A contact force in a linear-plus-quartic potential

(a) A particle on the line has H = −d²/dx² + δ(x) + V with V = 9x⁴ + 2|x| (ħ²/2m = 1). Enclose its lowest energy E₀.
(b) As in (a), with H = −d²/dx² + 2δ(x) + V.
(c) As in (a), with H = −d²/dx² + 3δ(x) + V.

Bounds are rounded outwards (lower ones down, upper ones up). Gaps and percentages come from the rounded numbers as printed.

(a) The ground state is even, so work on x > 0. The energy is ∫(ψ′² + Vψ²) + (1/2)ψ(0)². Completing the square with any W gives ∫((ψ′ + Wψ)² + Uψ²), with U = V + W′ − W², plus a boundary term. The boundary term is (W(0) + 1/2)ψ(0)², so W(0) = −1/2 gives E₀ ≥ inf U.

With W = ax − 1/2, inf U is largest near a = 3.50. For W = 55x/16 − 1/2, U = 9x⁴ + 2x + 55/16 − (3025x²/256 − 55x/16 + 1/4), and
  U − 51/16 = 9x⁴ − 3025x²/256 + 87x/16 = x(x − 2/3)²(9x + 12) + 47x²/256 + 5x/48 ≥ 0
so E₀ ≥ 51/16 > 3.18.

Upper bound. In this form of the energy a trial state needs no condition at 0. Take ψ = (1 + 4x)φ with φ = e^(−3x), so that ψ′/φ = 1 − 12x. Averaging over the normalized φ², ⟨xⁿ⁺¹⟩/⟨xⁿ⟩ = (n + 1)/6, so ⟨x⟩ = 1/6, ⟨x²⟩ = 1/18, ⟨x³⟩ = 1/36, ⟨x⁴⟩ = 1/54, ⟨x⁵⟩ = 5/324 and ⟨x⁶⟩ = 5/324. Then
  norm = ⟨16x² + 8x + 1⟩ = 8/9 + 4/3 + 1 = 29/9
  kinetic = ⟨144x² − 24x + 1⟩ = 8 − 4 + 1 = 5
  potential = ⟨144x⁶ + 72x⁵ + 9x⁴ + 32x³ + 16x² + 2x⟩ = 20/9 + 10/9 + 1/6 + 8/9 + 8/9 + 1/3 = 101/18
Also ψ(0)²/∫φ² = 6, so E₀ ≤ (5 + 101/18 + 3)/(29/9) = 245/58 < 4.23.

So 3.18 ≤ E₀ ≤ 4.23, a gap of 28% of the zero-point energy. Numerically (uncertified) E₀ ≈ 3.733. On the same scale the lower bound misses it by 15%, and the upper by 13%.

(b) The energy is ∫(ψ′² + Vψ²) + ψ(0)². The boundary term is (W(0) + 1)ψ(0)², so W(0) = −1 gives E₀ ≥ inf U.

With W = ax − 1, inf U is largest near a = 4.38. For W = 13x/3 − 1, U = 9x⁴ + 2x + 13/3 − (169x²/9 − 26x/3 + 1), and
  U − 10/3 = 9x⁴ − 169x²/9 + 32x/3 = x(x − 4/5)²(9x + 52/5) + 4x(x − 1)² + 23x²/225 + 4x/375 ≥ 0
so E₀ ≥ 10/3 > 3.33.

With W = −1 + ax + bx², inf U is largest near a = 4.68 and b = −1.20. For W = −1 + 14x/3 − 4x²/3, U = 9x⁴ + 2x + 14/3 − 8x/3 − (16x⁴/9 − 112x³/9 + 220x²/9 − 28x/3 + 1), and
  U − 11/3 = 65x⁴/9 + 112x³/9 − 220x²/9 + 26x/3 = x(x − 2/3)²(65x/9 + 388/135) + (96/5)x(x − 67/108)² ≥ 0
so E₀ ≥ 11/3 > 3.66.

Upper bound. Take ψ = (1 + 5x)φ with φ = e^(−3x), so that ψ′/φ = 2 − 15x. Averaging over the normalized φ², ⟨xⁿ⁺¹⟩/⟨xⁿ⟩ = (n + 1)/6, so ⟨x⟩ = 1/6, ⟨x²⟩ = 1/18, ⟨x³⟩ = 1/36, ⟨x⁴⟩ = 1/54, ⟨x⁵⟩ = 5/324 and ⟨x⁶⟩ = 5/324. Then
  norm = ⟨25x² + 10x + 1⟩ = 25/18 + 5/3 + 1 = 73/18
  kinetic = ⟨225x² − 60x + 4⟩ = 25/2 − 10 + 4 = 13/2
  potential = ⟨225x⁶ + 90x⁵ + 9x⁴ + 50x³ + 20x² + 2x⟩ = 125/36 + 25/18 + 1/6 + 25/18 + 10/9 + 1/3 = 283/36
Also ψ(0)²/∫φ² = 6, so E₀ ≤ (13/2 + 283/36 + 6)/(73/18) = 733/146 < 5.03.

So 3.66 ≤ E₀ ≤ 5.03, a gap of 31% of the zero-point energy. Numerically (uncertified) E₀ ≈ 4.430. On the same scale the lower bounds 3.33 and 3.66 miss it by 25% and 17%, and the upper by 14%.

(c) The energy is ∫(ψ′² + Vψ²) + (3/2)ψ(0)². The boundary term is (W(0) + 3/2)ψ(0)², so W(0) = −3/2 gives E₀ ≥ inf U.

With W = ax − 3/2, inf U is largest near a = 5.14. For W = 5x − 3/2, U = 9x⁴ + 2x + 5 − (25x² − 15x + 9/4), and
  U − 11/4 = 9x⁴ − 25x² + 17x = x(x − 1)²(9x + 17) + x³ ≥ 0
so E₀ ≥ 11/4 = 2.75.

With W = −3/2 + ax + bx², inf U is largest near a = 6.05 and b = −2.43. For W = −3/2 + 6x − 2x², U = 9x⁴ + 2x + 6 − 4x − (4x⁴ − 24x³ + 42x² − 18x + 9/4), and
  U − 15/4 = 5x⁴ + 24x³ − 42x² + 16x = x(x − 2/3)²(5x + 143/12) + (75/4)x(x − 34/45)² ≥ 0
so E₀ ≥ 15/4 = 3.75.

Upper bound. Take ψ = (1 + 6x)φ with φ = e^(−3x), so that ψ′/φ = 3 − 18x. Averaging over the normalized φ², ⟨xⁿ⁺¹⟩/⟨xⁿ⟩ = (n + 1)/6, so ⟨x⟩ = 1/6, ⟨x²⟩ = 1/18, ⟨x³⟩ = 1/36, ⟨x⁴⟩ = 1/54, ⟨x⁵⟩ = 5/324 and ⟨x⁶⟩ = 5/324. Then
  norm = ⟨36x² + 12x + 1⟩ = 2 + 2 + 1 = 5
  kinetic = ⟨324x² − 108x + 9⟩ = 18 − 18 + 9 = 9
  potential = ⟨324x⁶ + 108x⁵ + 9x⁴ + 72x³ + 24x² + 2x⟩ = 5 + 5/3 + 1/6 + 2 + 4/3 + 1/3 = 21/2
Also ψ(0)²/∫φ² = 6, so E₀ ≤ (9 + 21/2 + 9)/5 = 57/10 = 5.7.

So 3.75 ≤ E₀ ≤ 5.70, a gap of 39% of the zero-point energy. Numerically (uncertified) E₀ ≈ 4.994. On the same scale the lower bounds 2.75 and 3.75 miss it by 45% and 25%, and the upper by 14%.